Frustrating spins 5/2 on a triangular antiprism

All 6 sites have spin s = 5/2. H = Σ J Sᵢ·Sⱼ over 12 bonds:
J = 1 on 1–4, 1–5, 2–5, 2–6, 3–4, 3–6
J = x on 1–2, 1–3, 2–3, 4–5, 4–6, 5–6
As x rises from 0, bound the first point x* at which the ground state's total spin changes.

Bounds are rounded outwards (lower ones down, upper ones up), and the intercepts and slopes of the states' lines are rounded up.

Write H = A + xB. For x ≤ 0, Lieb–Mattis applies to the sublattices {1,2,3} and {4,5,6}, of spins 3×5/2 = 15/2 and 3×5/2 = 15/2, so S = 0. Let E be the lowest energy with S = 0, and F that of the other 15 sectors. Certified diagonalization (0.5 s) gives, at x = 0:
S | multiplets | energy ≥ | slope ⟨B⟩ ≤
0 | 111 | −43.935 | 35.257
1 | 315 | −43.244 | 35.293
2 | 475 | −41.861 | 35.366
3 | 575 | −39.788 | 35.475
The 12 sectors left out have energy ≥ −37.028.

Split B into solvable pieces, with S(…) summing spins:
  0.5 S(1,2,3)² ≥ 0.5×(1/2)×(3/2) = 0.375; likewise S(4,5,6)²
Subtract the squares' s(s+1) terms, 3×8.75 = 26.25. So B ≥ 2×0.375 − 26.25 = −25.5. By Weyl, F ≥ −43.244 − 25.5x while E's state at x = 0 gives E ≤ −43.934 + 35.257x, so x* ≥ 0.69/60.757 ≥ 0.0113.

E and F are concave, so they lie above their chords and below their states' lines ⟨A⟩ + x⟨B⟩. The spin holds while one of E's lines is under F's chords, and has changed once one of F's lines is under E's chords.
x = 2: E ≥ −68.235 with line −20.739 − 23.747x, and F ≥ −66.734 (S = 1) with line −20.249 − 23.241x.
  −43.934 + 35.257x minus F's chord is −0.69 at 0 and 93.314 at 2, so x* ≥ 2×0.69/94.004 ≥ 0.014.
x = 1: E ≥ −45.001 with line −22.499 − 22.499x, and F ≥ −44.001 (S = 1) with line −21.999 − 22x.
  −43.934 + 35.257x minus F's chord is −0.69 at 0 and 35.324 at 1, so x* ≥ 1×0.69/36.014 ≥ 0.019.
x = 0.5: E ≥ −34.209 with line −24.321 − 19.773x, and F ≥ −33.463 (S = 1) with line −23.841 − 19.241x.
  −43.934 + 35.257x minus F's chord is −0.69 at 0 and 7.1575 at 0.5, so x* ≥ 0.5×0.69/7.8475 ≥ 0.043.
x = 0.2: E ≥ −37.101 with line −43.609 + 32.545x, and F ≥ −36.4 (S = 1) with line −42.917 + 32.59x.
  [0, 0.2] is safe: at worst, where two of E's lines meet at 0.325/2.712, −39.708 < −39.144.
  −43.609 + 32.545x minus F's chord is −0.7 at 0.2 and 6.1265 at 0.5, so x* ≥ 0.2 + 0.3×0.7/6.8265 ≥ 0.23.
x = 0.4: E ≥ −32.371 with line −25.9623 − 16.0215x, and F ≥ −31.7351 (S = 1) with line −27.0509 − 11.7103x.
  −43.609 + 32.545x minus F's chord is −0.7 at 0.2 and 1.1441 at 0.4, so x* ≥ 0.2 + 0.2×0.7/1.8441 ≥ 0.27.
x = 0.3: E ≥ −34.013 with line −42.5822 + 28.5643x, and F ≥ −33.3122 (S = 1) with line −41.8449 + 28.4426x.
  [0.2, 0.3] is safe: at worst, where two of E's lines meet at 1.0268/3.9807, −35.214 < −34.611.
  −42.5822 + 28.5643x minus F's chord is −0.70071 at 0.3 and 0.57862 at 0.4, so x* ≥ 0.3 + 0.1×0.70071/1.27933 ≥ 0.35.
x = 0.35: E ≥ −32.6886 with line −41.012 + 23.7816x, and F ≥ −32.0209 (S = 1) with line −39.5853 + 21.6129x.
  [0.35, 0.4] is safe: at worst, where two of E's lines meet at 15.0497/39.8031, −32.020 < −31.861.
  [0.4, 0.5] is safe: at worst, where two of E's lines meet at 1.6413/3.7515, −32.971 < −32.384.
  [0.5, 1] is safe: at worst, where two of E's lines meet at 1.822/2.726, −37.536 < −37.012.
  [1, 2] is safe: at worst, where two of E's lines meet at 1.76/1.248, −54.228 < −53.328.

So S = 0 for every x up to 2, and x* is larger, if it exists. Classical spins start to cant near 0.333. Further diagonalization finds a ground state with S = 0 at x = 3, 5 and 10.